Choosing operators to bound an ionization energy: one C–C σ bond and two C–H σ bonds of morpholine with its C5–H14 bond stretched to 2.50 Å

Morpholine (C₄H₉NO, SMILES C1COCCN1, with its heavy atoms numbered from the left), with its C5–H14 bond stretched from 1.09 to 2.50 Å. Bond lengths in Å: C4–C5 1.53; C5–H13 1.09. We keep 6 electrons in 6 atom-centred combinations of RHF/6-31G* orbitals, and freeze the other 42. They are 1 = sp(C4→C5), 2 = sp(C5→C4), 3 = sp(C5→H13), 4 = s(H13), 5 = sp(C5→H14), 6 = s(H14).

Let a_p and b_p remove an up and a down electron from orbital p, and E_pq = a_p†a_q + b_p†b_q. Then H = Σ h_pq E_pq + ½ Σ (pq|rs) (E_pq E_rs − δ_qr E_ps) is defined by these rounded integrals, with h_pq = h_qp and (pq|rs) = (qp|rs) = (rs|pq). Any others are set to zero. That can drop small repulsion integrals, apart from their mean field, which we add to h. With that and the rounding, this H is only a model of the active space. Energies are in millihartree.
h11 = −2088, h22 = −2667, h33 = −2686, h44 = −2012, h55 = −2416, h66 = −1492, h12 = −477, h13 = −71, h14 = −40, h15 = 28, h16 = 3, h23 = −135, h24 = −63, h25 = −33, h26 = 7, h34 = −417, h35 = −21, h36 = 3, h45 = 5, h46 = −11, h56 = −10
(11|11) = 797, (11|22) = 499, (11|33) = 365, (11|44) = 261, (11|55) = 348, (11|66) = 175, (22|22) = 813, (22|33) = 633, (22|44) = 366, (22|55) = 576, (22|66) = 213, (33|33) = 829, (33|44) = 503, (33|55) = 585, (33|66) = 213, (44|44) = 811, (44|55) = 356, (44|66) = 174, (55|55) = 607, (55|66) = 255, (66|66) = 591
(12|12) = 15, (13|13) = 5, (15|15) = 5, (23|23) = 57, (24|24) = 7, (25|25) = 59, (34|34) = 15, (35|35) = 60, (45|45) = 7, (56|56) = 7
(11|12) = 22, (11|13) = −23, (11|14) = −6, (11|15) = −30, (11|16) = −9, (11|23) = 19, (11|24) = 14, (11|25) = −9, (11|34) = −5, (11|35) = −23, (11|56) = −8, (22|12) = 29, (22|15) = −6, (22|23) = 19, (22|24) = 24, (22|34) = −20, (22|35) = −28, (22|45) = 14, (22|56) = −24, (33|13) = 20, (33|15) = 10, (33|23) = 25, (33|25) = −29, (33|34) = 9, (33|56) = −26, (44|13) = 12, (44|23) = 21, (44|24) = −26, (44|25) = −22, (44|34) = 26, (44|45) = −28, (44|46) = −9, (44|56) = −8, (55|13) = 12, (55|15) = 11, (55|24) = 15, (55|25) = 21, (55|34) = −11, (55|35) = 23, (55|45) = 13, (55|56) = −16, (66|15) = 6, (66|23) = −5, (66|25) = 15, (66|35) = 14, (66|45) = 8, (66|56) = −8
(12|35) = −5, (13|35) = 5, (15|23) = −5, (15|35) = 6, (23|24) = −7, (23|25) = −13, (23|34) = 6, (23|35) = −12, (23|45) = −5, (24|25) = 6, (25|26) = −5, (25|34) = −5, (25|35) = 18, (25|45) = 6, (35|36) = −6

Let E₁ be the lowest energy of this finite-basis H for 6 electrons with total spin 0 (sector 1), and E₂ that for 5 electrons with total spin 1/2 (sector 2), in the same orbitals. To bound E₂ − E₁ we need both energies from both sides. ⟨H⟩ is linear in the moments γ_pq = ⟨E_pq⟩ and Γ(pq|rs) = ⟨E_pq E_rs⟩ − δ_qr γ_ps, the spin-free one- and two-electron reduced density matrices (RDMs). As H is real, we can take the state to be real, with γ_pq = γ_qp and Γ(pq|rs) = Γ(rs|pq) = Γ(qp|sr). Minimizing ⟨H⟩ over all values of the moments that meet a chosen set of necessary conditions is a semidefinite program, and gives a lower bound (the variational 2-RDM method, or bootstrap).

Our operators are the excitations E_pq, the triplet excitations M_pq = √6 b_p†a_q, the singlet pairs S_pq = b_q a_p + b_p a_q, the triplet pairs T_pq = √6 a_q a_p, the hole pairs S† and T†, and c_p = √2 a_p and c†. The square roots only clear fractions. Averaging a state over all directions of its spin leaves γ and Γ unchanged, so we always do so, for trial states too. Then γ and Γ determine the averages of our operators' products. Normal ordering gives
⟨E_pq†E_rs⟩ = δ_pr γ_qs + Γ(qp|rs)
⟨T_pq†T_rs⟩ = Γ(pr|qs) − Γ(ps|qr)
For holes, add 2δ_pq w_rs + 2δ_rs w_pq − δ_ps w_rq − δ_rq w_ps to each Γ(pq|rs), where w = δ − γ.

The N-representability conditions that we impose are:
- Sum rules, two for the number of electrons and one for the total spin: in sector 1, Σ γ_pp = 6, Σ_r Γ(pq|rr) = 5γ_pq and Σ_r Γ(pr|rq) = −γ_pq, and in sector 2, Σ γ_pp = 5, Σ_r Γ(pq|rr) = 4γ_pq and Σ Γ(pq|qp) = −4.
- Box bounds: 0 ≤ γ_pp ≤ 2, 0 ≤ Γ(pp|qq) ≤ 4, and any other γ is within ±1 and Γ within ±2.
- ⟨A†A⟩ ≥ 0 for each single operator A above.
- The square O†O has ⟨O†O⟩ ≥ 0 for every real combination O of the operators in a chosen basis, so that their moment matrix ⟨A†B⟩ is positive semidefinite. It has a block for each type of operator, and the constant 1 counts as type E. Complete blocks give the P (S, T), Q (S†, T†) and G (E, M) conditions.

This H is small enough to diagonalize, so we do that first. To make a trial state for each sector, we take the main kets of its exact lowest state, and optimize and round their amplitudes. Each trial state, which we don't normalize, gives an upper bound. In its kets, pq creates the singlet pair a_p†b_q† + a_q†b_p†, pp creates a_p†b_p†, and a lone p creates a_p†.
ψ₁ = 50|12 34 56⟩ + 48|12 33 56⟩ + 44|11 34 56⟩ + 44|22 34 56⟩ + 43|11 33 56⟩ + 38|12 44 56⟩ + 38|22 33 56⟩ + 35|22 44 56⟩ + 29|11 44 56⟩ + 28|12 33 66⟩ + 26|12 34 66⟩ + 26|22 33 66⟩ + 25|22 34 66⟩ + 22|11 33 66⟩ + 19|11 34 66⟩ + 17|12 34 55⟩ + 17|22 44 66⟩ + 16|12 44 66⟩ + 15|11 34 55⟩ + 15|12 33 55⟩ + 14|11 33 55⟩ + 14|12 44 55⟩ + 14|22 34 55⟩ + 12|22 44 55⟩ + 11|11 44 55⟩ + 11|11 44 66⟩ + 11|22 33 55⟩ − 8|16 22 34⟩ − 7|16 22 33⟩ + 6|11 26 33⟩ + 6|11 26 34⟩ − 6|16 22 44⟩ − 5|12 33 46⟩ + 4|11 26 44⟩ − 4|22 33 46⟩ − 3|11 33 46⟩ + 3|22 36 44⟩ + 2|11 35 46⟩ + 2|12 36 44⟩ + 2|13 26 45⟩ + 2|15 24 36⟩ + 2|22 35 46⟩ − |15 22 34⟩
Its energy is U₁ ≈ −9473.572, and its correlation energy, counted from the determinant of its most occupied natural orbitals, is 102. The orbitals hold 0.99, 1.02, 1.11, 0.89, 0.92 and 1.07 electrons.

ψ₂ = 100|12 33 6⟩ + 95|22 33 6⟩ + 91|22 34 6⟩ + 90|12 34 6⟩ + 75|11 33 6⟩ + 62|11 34 6⟩ + 60|22 44 6⟩ + 55|12 44 6⟩ + 43|12 33 5⟩ + 42|12 34 5⟩ + 39|22 34 5⟩ + 37|22 33 5⟩ + 36|11 33 5⟩ + 36|11 44 6⟩ + 34|11 34 5⟩ + 30|12 44 5⟩ + 29|22 44 5⟩ + 22|11 44 5⟩ + 11|15 33 6⟩ + 10|15 34 6⟩ + 8|12 45 6⟩ + 8|22 45 6⟩ − 7|12 55 6⟩ + 7|25 33 6⟩ + 7|25 34 6⟩ + 6|11 35 6⟩ + 6|11 45 6⟩ + 6|12 35 6⟩ + 6|15 44 6⟩ − 6|22 55 6⟩ − 6|33 55 6⟩ − 5|11 55 6⟩ − 5|22 33 1⟩ − 5|22 34 1⟩ + 5|22 35 6⟩ + 5|25 44 6⟩ − 5|34 55 6⟩ + 4|11 33 2⟩ − 4|22 44 1⟩ + 3|11 34 2⟩ − 3|11 55 4⟩ − 3|12 55 4⟩ + 3|14 23 6⟩ − 3|22 55 4⟩ − 3|33 55 1⟩ − 3|34 55 1⟩ − 3|44 55 6⟩ + 2|11 44 2⟩ − 2|11 55 3⟩ − 2|12 55 3⟩ − 2|13 44 6⟩ − 2|24 33 6⟩ − 2|33 44 6⟩ − 2|44 55 1⟩ − |12 33 4⟩ − |12 56 3⟩ − |12 56 4⟩ − |12 66 3⟩ − |12 66 4⟩ + |13 45 2⟩ − |22 56 3⟩ − |22 56 4⟩ + |24 55 6⟩ − |34 55 2⟩
Its energy is U₂ ≈ −9107.351, and its correlation energy, counted from the determinant of its most occupied natural orbitals, is 33. The orbitals hold 0.87, 1.12, 1.21, 0.78, 0.20 and 0.82 electrons. We also solve each sector with complete blocks beforehand, and use those bounds and the exact energies to decide when to stop.

Each sector's gap is its U minus its lower bound, a gain is a rise of that bound, and the window on E₂ − E₁ is the sum of the two gaps. We use one basis for both sectors. We start from 93 operators, and add 4 by a quick search in sector 1 that, after each solve, takes the candidate with the highest estimated gain per operator. That gives this basis:
Complete blocks: M, S, S†, T
Block E: E22, E33, E34, E66
The bounds are then −9530.2 and −9152.0.

At each step we look for single operators or groups of up to three that would rule out either sector's minimizer, and shortlist them by cheap estimates that use the trial states. We try each candidate by solving both sectors again, and keep the one that narrows the window most per operator. Those that we show or work through are picked afterwards: the winner, the best for each sector alone, and a sample that favours the better ones. We give each with the lowest eigenvalue that its block would have at each sector's minimizer. It can gain only where that is negative. Choices are made before rounding, and ties or very near ties are broken arbitrarily. Gains, losses and computed bounds follow from the rounded gaps, so a very small gain or loss shows as zero. Moments, matrix entries, weights and other diagnostics are each rounded from unrounded values, so they can disagree in the last digits, or show as zero when small. Numbers are computed in floating point unless they are called proved. Proved bounds are rounded outwards, and their differences come from the printed numbers. By the minimizer we mean the optimal moments, taken near their analytic centre if they aren't unique.

The dual solution is a certificate: it writes ⟨H⟩ as the bound plus nonnegative terms, such as weighted squares. A term's slack is its value in ψ, so the slacks add up to the gap and show where the bound, or ψ, falls short. In a tight certificate, an operator's square can therefore have a large weight only if the operator nearly annihilates ψ. A certificate's split into squares isn't unique, so squares that we quote in different places can come from different splits.

Step 1. The gaps are 56.6 and 44.6. We try 24 candidates, and show 10.
Sector 1. Terms with most slack, taking at most one from each block: the square of E33 − 0.98 E66 − 0.75 E34 + 0.69 E22 with weight 73 has 21.
Sector 1. The off-diagonal moments that lower the minimizer's energy most, relative to ψ₁, are Γ(33|56) = 0.89 (0.79 in ψ₁; coefficient −52 in ⟨H⟩, counting every term with this moment), Γ(25|33) = 0.14 (0.07 in ψ₁; coefficient −58 in ⟨H⟩) and γ23 = 0.013 (0.002 in ψ₁; coefficient −270 in ⟨H⟩).
Sector 2. Slack in each block or other part of the certificate, leaving out any that rounds to zero: E 11.4, M 16.9, S 5.3, S† 4.7, T 6.3.
Sector 2. Off the diagonal, the energy is lowered most by Γ(35|53) = −0.18 (−0.11 in ψ₂; coefficient 60 in ⟨H⟩), Γ(25|44) = 0.17 (0.08 in ψ₂; coefficient −44 in ⟨H⟩) and γ23 = 0.011 (−0.003 in ψ₂; coefficient −270 in ⟨H⟩).
The minimizer in sector 1 has Γ(22|66) = 1.30 (1.10 in ψ₁). For A = E22, B = E66, C = E12 and D = E44,
⟨A†A⟩ = γ22 + Γ(22|22) = 1.43
⟨A†B⟩ = Γ(22|66) = 1.297, ⟨B†B⟩ = γ66 + Γ(66|66) = 1.31
⟨A†C⟩ = Γ(12|22) = 0.49, ⟨B†C⟩ = Γ(12|66) = 1.02, ⟨C†C⟩ = γ22 + Γ(12|21) = 1.63
⟨A†D⟩ = Γ(22|44) = 1.05, ⟨B†D⟩ = Γ(44|66) = 0.95, ⟨C†D⟩ = Γ(12|44) = 0.87, ⟨D†D⟩ = γ44 + Γ(44|44) = 1.18
So O = A − B + 0.5C − 0.4D has ⟨O†O⟩ = −0.22, against 0.25 in ψ₁.
add | eigenvalue in sector 1 | in sector 2 | gain in sector 1 | in sector 2
E11, E12 | −0.15 | −0.13 | 18.1 | 16.0
E11, E21 | −0.10 | −0.14 | 9.9 | 13.1
E12 | −0.054 | −0.0041 | 4.1 | 0.5
E12, E44 | −0.11 | −0.10 | 15.7 | 9.3
E21 | −0.089 | −0.073 | 7.5 | 5.8
E26 | −0.019 | −0.0052 | 0.9 | 0.2
E51 | −0.0055 | −0.011 | 0.4 | 0.9
E52 | −0.0010 | −0.0067 | 0.1 | 0.6
E56 | −0.045 | −0.057 | 5.0 | 5.9
E65 | −0.049 | −0.014 | 4.9 | 1.6
We keep E11 and E12. The operator E12 − E11 takes an electron from the antibonding combination of sp(C5→C4) and sp(C4→C5), φ2 − φ1 (where φ_p is orbital p), which holds only 0.03 electrons. So its square averages to only 0.058 in ψ₁, against 1.6 for E12 alone. The new certificate in sector 1 has E12 in the square of E33 − 0.75 E66 − 0.68 E34 − 0.6 E11 + 0.57 E12 + 0.38 E22, with weight 89, and its cross terms with E12 supply 38 of the coefficient 58 of Γ(12|22) in ⟨H⟩.

Step 2. The gaps are 38.5 and 28.60. We try 26 candidates, and show 10.
Sector 1. Terms with most slack: the square of E33 − 0.75 E66 − 0.68 E34 − 0.6 E11 + … with weight 89 has 10; the square of M11 + 0.93 M15 − 0.91 M12 − 0.79 M43 + … with weight 11 has 2.7.
Sector 2. Slack by part: E 7.1, M 9.5, S 4.5, S† 3.8, T 3.7.
Sector 2. Terms with most slack: the square of E33 − 0.84 E11 − 0.82 E34 − 0.63 E66 + … with weight 82 has 7; the square of M21 + 0.82 M11 + 0.79 M15 + 0.65 M25 + … with weight 21 has 3.2; the square of T12 − 0.97 T15 + 0.84 T25 + 0.5 T13 + … with weight 13 has 1.4.
The minimizer in sector 1 has Γ(22|66) = 1.17 (1.10 in ψ₁). For A = E22, B = E21, C = E66 and D = E12,
⟨A†A⟩ = γ22 + Γ(22|22) = 1.438
⟨A†B⟩ = γ12 + Γ(12|22) = 1.455, ⟨B†B⟩ = γ11 + Γ(12|21) = 1.585
⟨A†C⟩ = Γ(22|66) = 1.174, ⟨B†C⟩ = Γ(12|66) = 1.007, ⟨C†C⟩ = γ66 + Γ(66|66) = 1.303
⟨A†D⟩ = Γ(12|22) = 0.496, ⟨B†D⟩ = Γ(12|12) = 0.373, ⟨C†D⟩ = Γ(12|66) = 1.007, ⟨D†D⟩ = γ22 + Γ(12|21) = 1.63
So O = A − 0.6B − 0.6C + 0.2D has ⟨O†O⟩ = −0.020, against 0.056 in ψ₁.
add | eigenvalue 1 | eigenvalue 2 | gain 1 | gain 2
E21 | −0.034 | −0.038 | 2.6 | 3.40
E21, E53 | −0.055 | −0.065 | 3.4 | 5.78
E21, E55 | −0.070 | −0.042 | 5.8 | 5.33
E35, E45, E55 | −0.036 | −0.059 | 2.1 | 2.76
E36 | −0.0063 | −0.0026 | 0.6 | 0.18
E41 | −0.0023 | −0.00043 | 0.3 | 0.08
E43 | −0.017 | −0.00010 | 1.1 | 0.01
E45 | −0.012 | −0.0047 | 1.3 | 0.43
E54 | −0.010 | −0.012 | 0.9 | 1.62
E56 | −0.034 | −0.026 | 3.3 | 0.98
We keep E21, which moves an electron from sp(C4→C5) to sp(C5→C4). The operator E21 − 0.9 E22 takes an electron from the antibonding combination of sp(C4→C5) and sp(C5→C4), φ1 − 0.9φ2, which holds only 0.016 electrons. So its square averages to only 0.037 in ψ₂, against 1.4 for E21 alone. The new certificate in sector 2 has E21 in the square of E33 − 0.99 E11 + 0.74 E22 − 0.62 E21 + …, with weight 47.

Step 3. The gaps are 35.9 and 25.20. We try 24 candidates, and show 7.
Sector 1. Slack by part: single operators 0.1, E 8.1, M 11.8, S 5.9, S† 6.6, T 3.4.
Sector 1. Off the diagonal, the energy is lowered most by γ23 = 0.016 (0.002 in ψ₁; coefficient −270 in ⟨H⟩), Γ(33|56) = 0.86 (0.79 in ψ₁; coefficient −52 in ⟨H⟩) and Γ(22|56) = 0.80 (0.72 in ψ₁; coefficient −48 in ⟨H⟩).
The minimizer in sector 1 has Γ(11|55) = 0.98 (0.93 in ψ₁) and Γ(11|11) = 0.37 (0.41 in ψ₁). For A = E11, B = E55, C = E21 and D = E66,
⟨A†A⟩ = γ11 + Γ(11|11) = 1.355
⟨A†B⟩ = Γ(11|55) = 0.981, ⟨B†B⟩ = γ55 + Γ(55|55) = 1.025
⟨A†C⟩ = Γ(11|12) = 0.471, ⟨B†C⟩ = Γ(12|55) = 0.884, ⟨C†C⟩ = γ11 + Γ(12|21) = 1.580
⟨A†D⟩ = Γ(11|66) = 1.036, ⟨B†D⟩ = Γ(55|66) = 0.816, ⟨C†D⟩ = Γ(12|66) = 1.020, ⟨D†D⟩ = γ66 + Γ(66|66) = 1.299
So O = A − B + 0.7C − 0.7D has ⟨O†O⟩ = −0.057, against 0.047 in ψ₁.
add | eigenvalue 1 | eigenvalue 2 | gain 1 | gain 2
1 | −0.0011 | −0.0071 | 0.3 | 0.51
E25 | −0.0022 | −0.0034 | 0.3 | 0.22
E36 | −0.012 | −0.0035 | 0.7 | 0.15
E43, E44 | −0.067 | −0.050 | 9.2 | 5.77
E43, E44, E55 | −0.12 | −0.068 | 11.0 | 6.46
E44, E45, E55 | −0.11 | −0.068 | 5.9 | 3.09
E55 | −0.043 | −0.030 | 3.2 | 1.93
We keep E43 and E44. The operator E43 − 1.1 E44 takes an electron from the antibonding combination of sp(C5→H13) and s(H13), φ3 − 1.1φ4, which holds only 0.02 electrons. So its square averages to only 0.067 in ψ₁, against 1.7 for E43 alone. The new certificate in sector 1 has E43 in the square of E33 − 0.65 E34 + 0.54 E43 − 0.51 E44 + …, with weight 120.

Step 4. The gaps are 26.66 and 19.43. We try 26 candidates, and show 9.
Sector 1. Slack by part: E 3.4, M 10.8, S 4.2, S† 5.2, T 3.1.
Sector 1. Terms with most slack: the square of E33 + 0.99 E22 − 0.76 E11 + 0.69 E12 + … with weight 61 has 2.8; the square of M11 + 0.83 M55 + 0.72 M66 − 0.71 M12 + … with weight 30 has 2.7; the square of S34† + 0.75 S12† + 0.73 S44† + 0.59 S22† + … with weight 33 has 1.5.
add | eigenvalue 1 | eigenvalue 2 | gain 1 | gain 2
E15 | −0.010 | −0.0016 | 0.79 | 0.12
E15, E25, E55 | −0.021 | −0.054 | 2.87 | 2.89
E16 | −0.0058 | −0.00092 | 0.37 | 0.11
E23 | −0.0045 | −0.0030 | 0.72 | 0.54
E31 | −0.00074 | −0.0021 | 0.11 | 0.32
E53 | −0.020 | −0.028 | 1.00 | 2.06
E54 | −0.020 | −0.026 | 1.28 | 1.95
E55, E56 | −0.044 | −0.030 | 3.92 | 2.87
E56 | −0.026 | −0.017 | 2.04 | 0.52
We keep E55 and E56.

Step 5. The gaps are 22.74 and 16.56. We try 23 candidates, and show 11.
Sector 2. Slack by part: E 1.8, M 6.8, S 2.8, S† 3.0, T 2.2.
Sector 2. Terms with most slack: the square of M21 + 0.9 M25 + 0.62 M11 + 0.56 M15 + … with weight 22 has 2.1; the square of S35† + 0.98 S25† + 0.82 S15† + 0.76 S45† + … with weight 25 has 1.3; the square of E11 + 0.94 E44 − 0.87 E33 − 0.86 E22 + … with weight 59 has 1.3.
The minimizer in sector 2 has Γ(25|53) = −0.05 (0.01 in ψ₂; coefficient 36 in ⟨H⟩) and Γ(35|53) = −0.16 (−0.11 in ψ₂; coefficient 60 in ⟨H⟩). For A = E35, B = E25, C = E45 and D = E11,
⟨A†A⟩ = γ55 + Γ(35|53) = 0.084
⟨A†B⟩ = Γ(25|53) = −0.053, ⟨B†B⟩ = γ55 + Γ(25|52) = 0.09
⟨A†C⟩ = Γ(35|54) = −0.084, ⟨B†C⟩ = Γ(25|54) = 0.020, ⟨C†C⟩ = γ55 + Γ(45|54) = 0.17
⟨A†D⟩ = Γ(11|35) = 0.162, ⟨B†D⟩ = Γ(11|25) = 0.07, ⟨C†D⟩ = Γ(11|45) = 0.13, ⟨D†D⟩ = γ11 + Γ(11|11) = 1.15
So O = A + 0.5B + 0.5C − 0.2D has ⟨O†O⟩ = −0.037, against 0.062 in ψ₂.
add | eigenvalue 1 | eigenvalue 2 | gain 1 | gain 2
E13, E23 | −0.049 | −0.026 | 1.96 | 2.42
E14, E24, E65 | −0.077 | −0.011 | 2.20 | 1.06
E15, E25 | −0.017 | −0.049 | 1.20 | 1.78
E15, E25, E35 | −0.044 | −0.073 | 3.22 | 2.94
E16 | −0.0074 | −0.0044 | 0.31 | 0.16
E25, E35 | −0.025 | −0.053 | 1.92 | 1.73
E25, E35, E45 | −0.039 | −0.071 | 3.41 | 3.41
E35 | −0.0088 | −0.018 | 0.40 | 0.50
E51 | −0.0089 | −0.012 | 0.43 | 0.67
E53 | −0.019 | −0.022 | 0.88 | 1.44
E54 | −0.019 | −0.021 | 1.10 | 1.39
We keep E54, which moves an electron from s(H13) to sp(C5→H14).

Step 6. The gaps are 21.64 and 15.17. We try 23 candidates, and show 6.
The minimizer in sector 1 has Γ(25|53) = −0.122 (0.00 in ψ₁; coefficient 36 in ⟨H⟩), Γ(25|52) = −0.538 (−0.48 in ψ₁; coefficient 59 in ⟨H⟩), γ55 = 0.925, Γ(15|51) = −0.385, Γ(15|52) = −0.446, Γ(15|53) = −0.016 and Γ(35|53) = −0.58. For O = E25 + 0.8 E15 + 0.4 E35,
⟨O†O⟩ = [γ55 + Γ(25|52)] + 0.64[γ55 + Γ(15|51)] + 0.16[γ55 + Γ(35|53)] + 1.6Γ(15|52) + 0.8Γ(25|53) + 0.64Γ(15|53) = 0.387 + 0.346 + 0.055 − 0.714 − 0.098 − 0.010 = −0.034, against 0.088 in ψ₁.
add | eigenvalue 1 | eigenvalue 2 | gain 1 | gain 2
E15, E25, E35 | −0.048 | −0.068 | 3.65 | 2.84
E25 | −0.015 | −0.023 | 0.97 | 0.72
E32 | −0.011 | −0.0048 | 1.32 | 0.90
E35 | −0.0069 | −0.019 | 0.38 | 0.57
E45 | −0.0068 | −0.0034 | 0.42 | 0.13
E51 | −0.013 | −0.012 | 0.60 | 0.72
We keep E32, which moves an electron from sp(C5→C4) to sp(C5→H13).

Step 7. The gaps are 20.32 and 14.27. We try 24 candidates, and show 8.
The minimizer in sector 1 has Γ(23|32) = −0.594 (−0.568 in ψ₁; coefficient 57 in ⟨H⟩) and Γ(14|41) = −0.467 (−0.448 in ψ₁; coefficient 0 in ⟨H⟩). For A = E32, B = E41, C = E33 and D = E34,
⟨A†A⟩ = γ22 + Γ(23|32) = 0.4277
⟨A†B⟩ = Γ(14|32) = −0.4734, ⟨B†B⟩ = γ11 + Γ(14|41) = 0.5205
⟨A†C⟩ = γ23 + Γ(23|33) = 0.023, ⟨B†C⟩ = Γ(14|33) = −0.002, ⟨C†C⟩ = γ33 + Γ(33|33) = 1.61
⟨A†D⟩ = γ24 + Γ(23|34) = 0.003, ⟨B†D⟩ = Γ(14|34) = 0.005, ⟨C†D⟩ = γ34 + Γ(33|34) = 1.51, ⟨D†D⟩ = γ44 + Γ(34|43) = 1.49
So O = A + 0.9B − 0.1C + 0.1D has ⟨O†O⟩ = −0.0048, against 0.020 in ψ₁.
add | eigenvalue 1 | eigenvalue 2 | gain 1 | gain 2
E15 | −0.015 | −0.0034 | 1.06 | 0.12
E15, E25, E35 | −0.041 | −0.070 | 3.25 | 2.93
E15, E25, E45 | −0.034 | −0.051 | 2.41 | 1.86
E25, E35 | −0.023 | −0.054 | 1.96 | 1.92
E25, E35, E45 | −0.033 | −0.071 | 2.73 | 2.90
E26 | −0.0072 | −0.00058 | 0.25 | 0.05
E41 | −0.011 | −0.010 | 0.78 | 0.62
E65 | −0.031 | −0.00054 | 1.56 | 0.02
We keep E15, E25 and E35. The operator E15 + E25 puts an electron into the bonding combination of sp(C4→C5) and sp(C5→C4), φ1 + φ2, which already holds 1.98 electrons. So its square averages to only 0.016 in ψ₁, against 0.48 for E15 alone. The new certificate in sector 1 has E15 in the square of E22 − 0.66 E66 − 0.64 E25 − 0.39 E15 + …, with weight 53.

Step 8. The gaps are 17.07 and 11.34. We try 21 candidates, and show 10.
Sector 1. Terms with most slack: the square of E11 − 0.7 E55 + 0.59 E44 − 0.56 E33 + … with weight 103 has 1.9; the square of M11 + 0.95 M44 − 0.74 M12 + 0.52 M21 + … with weight 31 has 1.5.
The minimizer in sector 1 has Γ(12|56) = 0.80 (0.73 in ψ₁; coefficient 0 in ⟨H⟩) and Γ(15|51) = −0.40 (−0.45 in ψ₁; coefficient 5 in ⟨H⟩). For A = T15†, B = T25† and C = T26†,
⟨A†A⟩ = 6 − 3γ11 − 3γ55 + Γ(11|55) − Γ(15|51) = 1.5901
⟨A†B⟩ = −3γ12 + Γ(12|55) − Γ(15|52) = −1.5623, ⟨B†B⟩ = 6 − 3γ22 − 3γ55 + Γ(22|55) − Γ(25|52) = 1.5915
⟨A†C⟩ = Γ(12|56) − Γ(16|52) = 1.1850, ⟨B†C⟩ = −3γ56 + Γ(22|56) − Γ(25|62) = −0.9943, ⟨C†C⟩ = 6 − 3γ22 − 3γ66 + Γ(22|66) − Γ(26|62) = 1.344
So O = A + 0.8B − 0.3C has ⟨O†O⟩ = −0.0038, against 0.082 in ψ₁.
add | eigenvalue 1 | eigenvalue 2 | gain 1 | gain 2
E14 | −0.0017 | −0.0035 | 0.23 | 0.43
E24 | −0.00051 | −0.0020 | 0.11 | 0.27
E42 | −0.0080 | −0.011 | 0.35 | 0.60
E45 | −0.017 | −0.025 | 0.57 | 1.02
E46 | −0.0030 | −0.022 | 0.16 | 0.78
E51 | −0.0061 | −0.0040 | 0.49 | 0.36
E52 | −0.0068 | −0.0053 | 0.47 | 0.51
E53 | −0.0084 | −0.0019 | 0.36 | 0.07
E65 | −0.037 | −0.00084 | 1.13 | 0.03
T15†, T25†, T26† | −0.0022 | 0.026 | 0.00 | 0.00
We keep E45, which moves an electron from sp(C5→H14) to s(H13). To see why E35 and E45 go together, note that E35|12 34 5⟩ = −E45|12 33 5⟩. These kets have amplitudes 42 and 43 in ψ₂, so they cancel in E35 + 0.98 E45. Its square averages to 0.035 in ψ₂, against 0.090 for E35 alone. The new certificate in sector 2 has E45 in the square of E35 + 0.69 E55 − 0.65 E11 + 0.59 E45 + 0.43 E66 + …, with weight 27, and its cross terms with E45 supply 14 of the coefficient 16 of Γ(45|66) in ⟨H⟩.

Step 9. The gaps are 16.50 and 10.32. We try 25 candidates, and show 7.
Sector 1. Off the diagonal, the energy is lowered most by Γ(35|53) = −0.58 (−0.53 in ψ₁; coefficient 60 in ⟨H⟩), Γ(25|52) = −0.52 (−0.48 in ψ₁; coefficient 59 in ⟨H⟩) and γ23 = 0.011 (0.002 in ψ₁; coefficient −270 in ⟨H⟩).
The minimizer in sector 1 has γ13 = 0.008 (−0.002 in ψ₁; coefficient −142 in ⟨H⟩) and Γ(34|43) = 0.590 (0.573 in ψ₁; coefficient 15 in ⟨H⟩). For A = T34†, B = T14† and C = T24†,
⟨A†A⟩ = 6 − 3γ33 − 3γ44 + Γ(33|44) − Γ(34|43) = 0.0031
⟨A†B⟩ = −3γ13 + Γ(13|44) − Γ(14|43) = −0.0137, ⟨B†B⟩ = 6 − 3γ11 − 3γ44 + Γ(11|44) − Γ(14|41) = 1.683
⟨A†C⟩ = −3γ23 + Γ(23|44) − Γ(24|43) = −0.0097, ⟨B†C⟩ = −3γ12 + Γ(12|44) − Γ(14|42) = −1.608, ⟨C†C⟩ = 6 − 3γ22 − 3γ44 + Γ(22|44) − Γ(24|42) = 1.614
So O = A + 0.3B + 0.3C has ⟨O†O⟩ = −0.0037, against 0.0067 in ψ₁.
add | eigenvalue 1 | eigenvalue 2 | gain 1 | gain 2
E23 | −0.0028 | −0.0038 | 0.35 | 0.50
E36, E46, E52 | −0.016 | −0.011 | 1.16 | 0.70
E42 | −0.0068 | −0.0093 | 0.26 | 0.34
E52 | −0.0074 | −0.0051 | 0.51 | 0.39
E61 | −0.0045 | −0.0021 | 0.10 | 0.10
E65 | −0.038 | −0.0012 | 1.13 | 0.06
T14†, T24†, T34† | −0.0032 | 0.042 | 0.04 | 0.00
We keep E65, which moves an electron from sp(C5→H14) to s(H14). Note that E66|12 34 66⟩ = E65|12 34 56⟩. These kets have amplitudes 26 and 50 in ψ₁, so they cancel in E66 − 0.52 E65. Its square averages to 0.59 in ψ₁, against 1.3 for E66 alone. The new certificate in sector 1 has E65 in the square of E66 − 0.35 E11 − 0.3 E65 − 0.25 E22 + …, with weight 109.

Step 10. The gaps are 15.37 and 10.26. We try 25 candidates, and show 8.
Sector 2. Off the diagonal, the energy is lowered most by Γ(35|53) = −0.135 (−0.106 in ψ₂; coefficient 60 in ⟨H⟩), Γ(23|32) = −0.710 (−0.681 in ψ₂; coefficient 57 in ⟨H⟩), Γ(25|52) = −0.122 (−0.096 in ψ₂; coefficient 59 in ⟨H⟩) and γ23 = 0.001 (−0.003 in ψ₂; coefficient −270 in ⟨H⟩).
The minimizer in sector 1 has Γ(23|32) = −0.595 (−0.568 in ψ₁; coefficient 57 in ⟨H⟩) and Γ(14|41) = −0.473 (−0.448 in ψ₁; coefficient 0 in ⟨H⟩). For A = E32, B = E41 and C = E45,
⟨A†A⟩ = γ22 + Γ(23|32) = 0.425
⟨A†B⟩ = Γ(14|32) = −0.472, ⟨B†B⟩ = γ11 + Γ(14|41) = 0.514
⟨A†C⟩ = Γ(23|45) = −0.03, ⟨B†C⟩ = γ15 + Γ(14|45) = −0.05, ⟨C†C⟩ = γ55 + Γ(45|54) = 0.59
So O = A + 0.9B + 0.1C has ⟨O†O⟩ = −0.017, against 0.013 in ψ₁.
add | eigenvalue 1 | eigenvalue 2 | gain 1 | gain 2
E14 | −0.0027 | −0.0034 | 0.19 | 0.39
E14, E24 | −0.039 | −0.011 | 0.56 | 0.76
E23 | −0.0027 | −0.0039 | 0.34 | 0.47
E23, E24 | −0.035 | −0.010 | 0.84 | 0.96
E41 | −0.015 | −0.011 | 0.72 | 0.33
E42 | −0.019 | −0.010 | 0.58 | 0.32
E53 | −0.010 | −0.0059 | 0.27 | 0.22
E63 | −0.0025 | −0.0066 | 0.05 | 0.11
We keep E41, which moves an electron from sp(C4→C5) to s(H13). Note that E32|22 34 56⟩ = −E41|12 33 56⟩. These kets have amplitudes 44 and 48 in ψ₁, so they cancel in E32 + 0.92 E41. Its square averages to 0.021 in ψ₁, against 0.45 for E32 alone. The new certificate in sector 1 has E41 in the square of E11 + 0.75 E32 − 0.65 E33 + 0.65 E41 + …, with weight 50.

Step 11. The gaps are 14.65 and 9.93. We try 24 candidates, and show 9.
Sector 1. Slack by part: E 3.1, M 4.3, S 1.8, S† 4.3, T 1.2.
add | eigenvalue 1 | eigenvalue 2 | gain 1 | gain 2
E14 | −0.0019 | −0.0033 | 0.18 | 0.44
E14, E24 | −0.038 | −0.012 | 0.65 | 0.91
E14, E24, E42 | −0.043 | −0.012 | 0.93 | 1.12
E16, E26 | −0.0094 | −0.011 | 0.33 | 0.31
E24 | −0.0036 | −0.0020 | 0.25 | 0.23
E51 | −0.0061 | −0.0049 | 0.52 | 0.22
E52 | −0.0076 | −0.0069 | 0.59 | 0.40
E53 | −0.012 | −0.0076 | 0.29 | 0.31
E61 | −0.0033 | −0.0040 | 0.23 | 0.12
We keep E52, which moves an electron from sp(C5→C4) to sp(C5→H14).

Step 12. The gaps are 14.06 and 9.53. We try 22 candidates, and show 5.
Sector 2. Terms with most slack: the square of M11 + 0.94 M21 + 0.79 M44 + 0.78 M34 + … with weight 14 has 1.2; the square of E44 + 0.89 E11 − 0.84 E35 − 0.84 E55 + … with weight 28 has 1.1; the square of S34† + 0.9 S33† + 0.81 S12† + 0.75 S23† + … with weight 38 has 0.7.
add | eigenvalue 1 | eigenvalue 2 | gain 1 | gain 2
E13, E14 | −0.027 | −0.0073 | 0.52 | 0.68
E13, E23, E24 | −0.044 | −0.014 | 1.22 | 1.23
E14 | −0.0029 | −0.0032 | 0.18 | 0.42
E23, E24 | −0.040 | −0.010 | 0.76 | 0.99
E53 | −0.014 | −0.0064 | 0.28 | 0.28
We keep E23 and E24. The operator E23 − 1.3 E24 takes an electron from the antibonding combination of sp(C5→H13) and s(H13), φ3 − 1.3φ4, which holds only 0.017 electrons. So its square averages to only 0.020 in ψ₂, against 0.53 for E23 alone. The new certificate in sector 2 has E23 in the square of E44 + 0.75 E34 − 0.44 E22 − 0.22 E24 + 0.22 E23 + …, with weight 124, and its cross terms with E23 supply −12 of the coefficient −14 of Γ(23|42) in ⟨H⟩.

Step 13. The gaps are 13.30 and 8.54. We try 21 candidates, and show 6.
Sector 2. Slack by part: E 2.4, M 2.8, S 1.4, S† 1.2, T 0.7.
The minimizer in sector 1 has Γ(14|23) = 0.026 (0.000 in ψ₁; coefficient 0 in ⟨H⟩). For A = E14, B = E23, C = E32 and D = E41,
⟨A†A⟩ = γ44 + Γ(14|41) = 0.4367
⟨A†B⟩ = Γ(14|32) = −0.4758, ⟨B†B⟩ = γ33 + Γ(23|32) = 0.5258
⟨A†C⟩ = Γ(14|23) = 0.0259, ⟨B†C⟩ = Γ(23|23) = −0.0205, ⟨C†C⟩ = γ22 + Γ(23|32) = 0.4395
⟨A†D⟩ = Γ(14|14) = −0.0175, ⟨B†D⟩ = Γ(14|23) = 0.0259, ⟨C†D⟩ = Γ(14|32) = −0.4758, ⟨D†D⟩ = γ11 + Γ(14|41) = 0.529
So O = A + 0.9B − 0.8C − 0.7D has ⟨O†O⟩ = −0.0063, against 0.027 in ψ₁.
add | eigenvalue 1 | eigenvalue 2 | gain 1 | gain 2
E14 | −0.0080 | −0.0062 | 0.58 | 0.21
E26 | −0.0024 | −0.0048 | 0.10 | 0.19
E36 | −0.0016 | −0.0032 | 0.07 | 0.14
E36, E46 | −0.018 | −0.010 | 0.38 | 0.31
E51 | −0.0062 | −0.0059 | 0.33 | 0.28
E53, E61, E62 | −0.012 | −0.0089 | 0.49 | 0.41
We keep E14, which moves an electron from s(H13) to sp(C4→C5). Note that E14|22 34 56⟩ = −E23|12 33 56⟩. These kets have amplitudes 44 and 48 in ψ₁, so they cancel in E14 + 0.92 E23. Its square averages to 0.015 in ψ₁, against 0.45 for E14 alone. The new certificate in sector 1 has E14 in the square of E33 − 0.8 E22 − 0.68 E32 + 0.63 E14 + 0.62 E23 − 0.29 E11 + …, with weight 50, and its cross terms with E14 supply −19 of the coefficient −80 of γ14 in ⟨H⟩.

Step 14. The gaps are 12.72 and 8.33. We try 20 candidates, and show 7.
The minimizer in sector 1 has Γ(35|53) = −0.58 (−0.53 in ψ₁; coefficient 60 in ⟨H⟩). For A = E53, B = E54, C = E64 and D = E46,
⟨A†A⟩ = γ33 + Γ(35|53) = 0.5272
⟨A†B⟩ = γ34 + Γ(35|54) = 0.5291, ⟨B†B⟩ = γ44 + Γ(45|54) = 0.551
⟨A†C⟩ = Γ(35|64) = −0.3610, ⟨B†C⟩ = Γ(45|64) = −0.302, ⟨C†C⟩ = γ44 + Γ(46|64) = 0.353
⟨A†D⟩ = Γ(35|46) = 0.031, ⟨B†D⟩ = Γ(45|46) = 0.01, ⟨C†D⟩ = Γ(46|46) = −0.01, ⟨D†D⟩ = γ66 + Γ(46|64) = 0.52
So O = A − 0.7B + 0.4C − 0.04D has ⟨O†O⟩ = −0.0075, against 0.041 in ψ₁.
add | eigenvalue 1 | eigenvalue 2 | gain 1 | gain 2
E13 | −0.010 | −0.0076 | 0.20 | 0.19
E42 | −0.0032 | −0.0049 | 0.14 | 0.17
E46 | −0.0049 | −0.0063 | 0.15 | 0.27
E46, E53, E64 | −0.020 | −0.0076 | 0.75 | 0.61
E51 | −0.0060 | −0.0053 | 0.30 | 0.27
E53 | −0.0084 | −0.0065 | 0.22 | 0.37
E53, E63, E64 | −0.020 | −0.0075 | 0.69 | 0.53
We keep E53, which moves an electron from sp(C5→H13) to sp(C5→H14).

Step 15. The gaps are 12.50 and 7.96. We try 19 candidates, and show 8.
The minimizer in sector 1 has Γ(46|64) = −0.54 (−0.50 in ψ₁; coefficient 0 in ⟨H⟩). For A = E46, B = E36 and C = E35,
⟨A†A⟩ = γ66 + Γ(46|64) = 0.5237
⟨A†B⟩ = Γ(36|64) = −0.5254, ⟨B†B⟩ = γ66 + Γ(36|63) = 0.547
⟨A†C⟩ = Γ(35|64) = −0.360, ⟨B†C⟩ = γ56 + Γ(35|63) = 0.303, ⟨C†C⟩ = γ55 + Γ(35|53) = 0.345
So O = A + 0.7B + 0.4C has ⟨O†O⟩ = −0.0070, against 0.035 in ψ₁.
add | eigenvalue 1 | eigenvalue 2 | gain 1 | gain 2
E13 | −0.010 | −0.0071 | 0.17 | 0.18
E26, E36, E46 | −0.018 | −0.011 | 0.48 | 0.35
E31 | −0.016 | −0.0056 | 0.14 | 0.23
E36, E46 | −0.018 | −0.0080 | 0.37 | 0.18
E36, E46, E64 | −0.025 | −0.0085 | 0.65 | 0.30
E42 | −0.0035 | −0.0041 | 0.15 | 0.18
E51 | −0.0079 | −0.0043 | 0.34 | 0.17
E64 | −0.013 | −0.0038 | 0.36 | 0.14
We keep E51, which moves an electron from sp(C4→C5) to sp(C5→H14). Note that E52|22 34 56⟩ = E51|12 34 56⟩. These kets have amplitudes 44 and 50 in ψ₁, so they cancel in E52 − 0.88 E51. Its square averages to 0.040 in ψ₁, against 0.54 for E52 alone. The new certificate in sector 1 has E51 in the square of E11 − 0.7 E33 + 0.56 E52 − 0.5 E51 + …, with weight 40, and its cross terms with E51 supply −40 of the coefficient −60 of Γ(11|15) in ⟨H⟩.

Step 16. The gaps are 12.16 and 7.79. We try 16 candidates, and show 8.
Sector 1. Terms with most slack: the square of S34† + 0.9 S12† + 0.83 S33† + 0.66 S22† + … with weight 22 has 1.3; the square of E11 − 0.71 E33 + 0.52 E34 + 0.51 E44 + … with weight 138 has 1.1; the square of M11 − 0.62 M12 + 0.61 M21 − 0.52 M43 + … with weight 40 has 1.0.
The minimizer in sector 1 has Γ(35|53) = −0.58 (−0.53 in ψ₁; coefficient 60 in ⟨H⟩). For A = E53, B = E54 and C = E64,
⟨A†A⟩ = γ33 + Γ(35|53) = 0.5270
⟨A†B⟩ = γ34 + Γ(35|54) = 0.5285, ⟨B†B⟩ = γ44 + Γ(45|54) = 0.5506
⟨A†C⟩ = Γ(35|64) = −0.3593, ⟨B†C⟩ = Γ(45|64) = −0.3026, ⟨C†C⟩ = γ44 + Γ(46|64) = 0.354
So O = A − 0.8B + 0.37C has ⟨O†O⟩ = −0.0045, against 0.033 in ψ₁.
add | eigenvalue 1 | eigenvalue 2 | gain 1 | gain 2
E26, E36, E46 | −0.020 | −0.010 | 0.55 | 0.34
E31 | −0.012 | −0.0062 | 0.12 | 0.28
E31, E36, E46 | −0.020 | −0.011 | 0.55 | 0.43
E36, E46 | −0.020 | −0.0075 | 0.41 | 0.20
E36, E46, E64 | −0.025 | −0.0081 | 0.75 | 0.32
E46 | −0.0056 | −0.0041 | 0.20 | 0.15
E63 | −0.0055 | −0.0045 | 0.20 | 0.14
E64 | −0.012 | −0.0036 | 0.45 | 0.13
We keep E64, which moves an electron from s(H13) to s(H14). The new certificate in sector 1 has E64 in the square of E53 − 0.81 E54 + 0.68 E44 − 0.37 E66 + 0.34 E64 + …, with weight 26, and its cross terms with E64 supply −6.5 of the coefficient −22 of γ46 in ⟨H⟩.

With 22 operators added, the gaps are 11.71 and 7.66. We stop here, because little is left to gain in this way. Complete blocks would leave 9.76 and 6.54.

The sum-of-squares certificate for the conditions that we chose, rounded to rational numbers and verified in exact arithmetic, proves E₁ ≥ −9485.29. These are some of its main squares:
weight | operator | slack
309 | E11 − 0.43 E12 + 0.42 E21 − 0.31 E33 + … | 0.7
217 | E44 + 0.53 E34 − 0.42 E43 − 0.36 E22 + … | 0.6
84 | M33 + 0.61 M44 + 0.41 M66 + 0.41 M55 + … | 0.4
58 | M11 − 0.62 M12 + 0.6 M21 + 0.3 M44 + … | 0.8

The sum-of-squares certificate for the conditions that we chose, rounded to rational numbers and verified in exact arithmetic, proves E₂ ≥ −9115.02. These are some of its main squares:
weight | operator | slack
203 | E11 + 0.66 E21 − 0.49 E12 − 0.38 E22 + … | 0.6
155 | E44 + 0.82 E34 − 0.56 E33 − 0.47 E43 + … | 0.5
59 | S34† + 0.75 S33† + 0.49 S44† + 0.29 S23† + … | 0.3
57 | S12† + 0.68 S22† + 0.51 S11† + 0.35 S23† + … | 0.3

With the trial states, we have proved −9485.29 ≤ E₁ ≤ −9473.57 and −9115.02 ≤ E₂ ≤ −9107.35, and so 358.55 ≤ E₂ − E₁ ≤ 377.94. In particular, sector 1 is the lower. This holds for this rounded H, and is not a bound for the real molecule. Our earlier diagonalization gave E₂ − E₁ ≈ 368.29.